Bounds on the charge gap of a 10-site piece of the triangular lattice in the Hubbard model

The sites, with one orbital each, lie on a triangular grid:

 1   2   3   4   5
   6       7
     8   9
      10

The 13 nearest-neighbour bonds are 1–2–3–4–5, 8–9–10, 1–6, 2–6, 3–7, 4–7, 6–8, 7–9 and 8–10. The Hamiltonian is H = −t Σ hᵢⱼ + U Σ nᵢ↑nᵢ↓, where hᵢⱼ = Σσ (c†ᵢσ cⱼσ + h.c.) hops along a bond. Here t = 1 and U = 4, so energies are in units of t.

E(N) is the lowest energy of this finite lattice model with N electrons and any spin. We bound Δ = E(11) + E(9) − 2E(10).

Bounds are rounded outwards (lower ones down, upper ones up). Differences and percentages come from the printed numbers.

The one-electron levels are −2.7625, −2, −1.8794, −0.4366, 0.3473, 0.4832, 1, 1.5321, 1.7159 and 2, so 10 free electrons close a shell below a gap of 0.1359. Site by site, the frontier orbitals are (0.41, −0.30, −0.46, 0, 0, 0.16, 0.46, −0.16, 0.30, −0.41) at 0.3473 and (0.43, 0.25, −0.09, −0.12, 0.24, −0.46, −0.09, −0.46, 0.25, 0.43) at 0.4832.

energy | N = 9 | N = 10 | N = 11 | second difference
free electrons | −13.8097 | −13.4624 | −12.9792 | 0.1359
least interaction energy | 0 | 0 | 4 | 4
best determinant found (upper bounds) | −6.576 | −4.961 | −2.132 | 1.214
Lanczos vector (upper bounds) | −8.032 | −6.319 | −3.429 | 1.177

The Lanczos vectors have spins 1/2, 0 and 1/2. To prove Δ > 0, lower bounds on E(9) and E(11) must add up to more than 2×(−6.319) = −12.638. For each N we minimize ⟨H⟩ over moments for which ⟨A†B⟩ is a positive semidefinite matrix and ⟨A†(Σnᵢ − N)⟩ = 0, averaging over the symmetry (1↔10, 2↔9, 3↔7, 6↔8), and verify the dual solution in interval arithmetic. For N = 9 and 11 every multiplet has a member with total Sᶻ = ½, so that is fixed too. Rung 0 draws A and B from 1, cᵢσ, nᵢ, nᵢ↑nᵢ↓, cᵢ↑cᵢ↓ and the spins Sᵢ, and each later rung adds a family, all together with adjoints, spin-rotated images and i ↔ j.

rung | added | most moments | seconds | E(9) ≥ | E(10) ≥ | E(11) ≥ | Δ ≥ | Δ ≤
0 | – | 331 | 0.2 | −13.725 | −13.229 | −8.970 | −10.057 | 14.997
1 | nᵢ↓cᵢ↑ on the 10 sites | 473 | 0.3 | −9.393 | −7.866 | −4.977 | −1.732 | 4.271
2 | Sᶻᵢcⱼ↑ + S⁻ᵢcⱼ↓ on the 13 bonds | 1205 | 2.2 | −8.582 | −6.863 | −4.120 | −0.064 | 2.265
3 | Sᶻᵢcₖ↑ + S⁻ᵢcₖ↓ on the 14 pairs i, k two bonds apart | 2674 | 15 | −8.455 | −6.681 | −3.989 | 0.194 | 1.901
4 | c†ⱼ↓cᵢ↑cᵢ↓ on the 13 bonds | 4314 | 50 | −8.417 | −6.652 | −3.945 | 0.276 | 1.843

Rung 3 is the first to prove Δ > 0. By the last, 10 electrons are favoured over both 9 and 11 for every chemical potential between −6.319 + 8.417 = 2.098 and −3.945 + 6.319 = 2.374. From rung 3 on, the interaction provably widens the free gap of 0.1359. The last brackets on the three energies are 0.385, 0.333 and 0.516 wide, which makes that on Δ 1.567 wide, or 133% of the trial states' |Δ|.

Rung 3 gives these bounds when it is told less about the sector.

rung 3 with | E(9) ≥ | E(10) ≥ | E(11) ≥ | Δ ≥ | Δ ≤
no condition on Sᶻ | −8.483 | −6.681 | −4.009 | 0.146 | 1.901
only ⟨Σnᵢ⟩ = N | −8.483 | −6.681 | −4.009 | 0.146 | 1.901

These are some of the last rung's uncertified moments, with the symmetry-averaged trial states' in brackets.

moment | N = 9 | N = 10 | N = 11
⟨n₁⟩ | 0.876 (0.846) | 0.981 (0.972) | 1.090 (1.123)
⟨n₂⟩ | 0.881 (0.886) | 0.998 (1.008) | 1.099 (1.086)
⟨n₃⟩ | 0.899 (0.932) | 1.005 (1.012) | 1.120 (1.132)
⟨n₄⟩ | 0.949 (0.983) | 1.015 (1.010) | 1.082 (1.051)
⟨n₅⟩ | 0.990 (1.012) | 1.037 (1.030) | 1.095 (1.072)
⟨n₆⟩ | 0.875 (0.839) | 0.990 (0.987) | 1.103 (1.098)
Σ⟨nᵢ↑nᵢ↓⟩ | 0.782 (0.893) | 1.068 (1.102) | 1.703 (1.826)

Around other electron numbers, rung 2 gives:

N | E(N) ≥ | E(N) ≤ | Δ ≥ | trial Δ | Δ ≤
6 | −10.813 | −10.687 | – | – | –
7 | −10.764 | −10.619 | 0.506 | 0.985 | 1.275
8 | −9.919 | −9.566 | −0.214 | 0.481 | 1.187
9 | −8.582 | −8.032 | −0.718 | 0.179 | 1.279
10 | −6.863 | −6.319 | −0.064 | 1.177 | 2.265
11 | −4.120 | −3.429 | −0.792 | 0.205 | 1.587
12 | −0.787 | −0.334 | −0.355 | 0.693 | 1.599
13 | 3.097 | 3.454 | −0.300 | 0.458 | 1.172
14 | 7.395 | 7.700 | – | – | –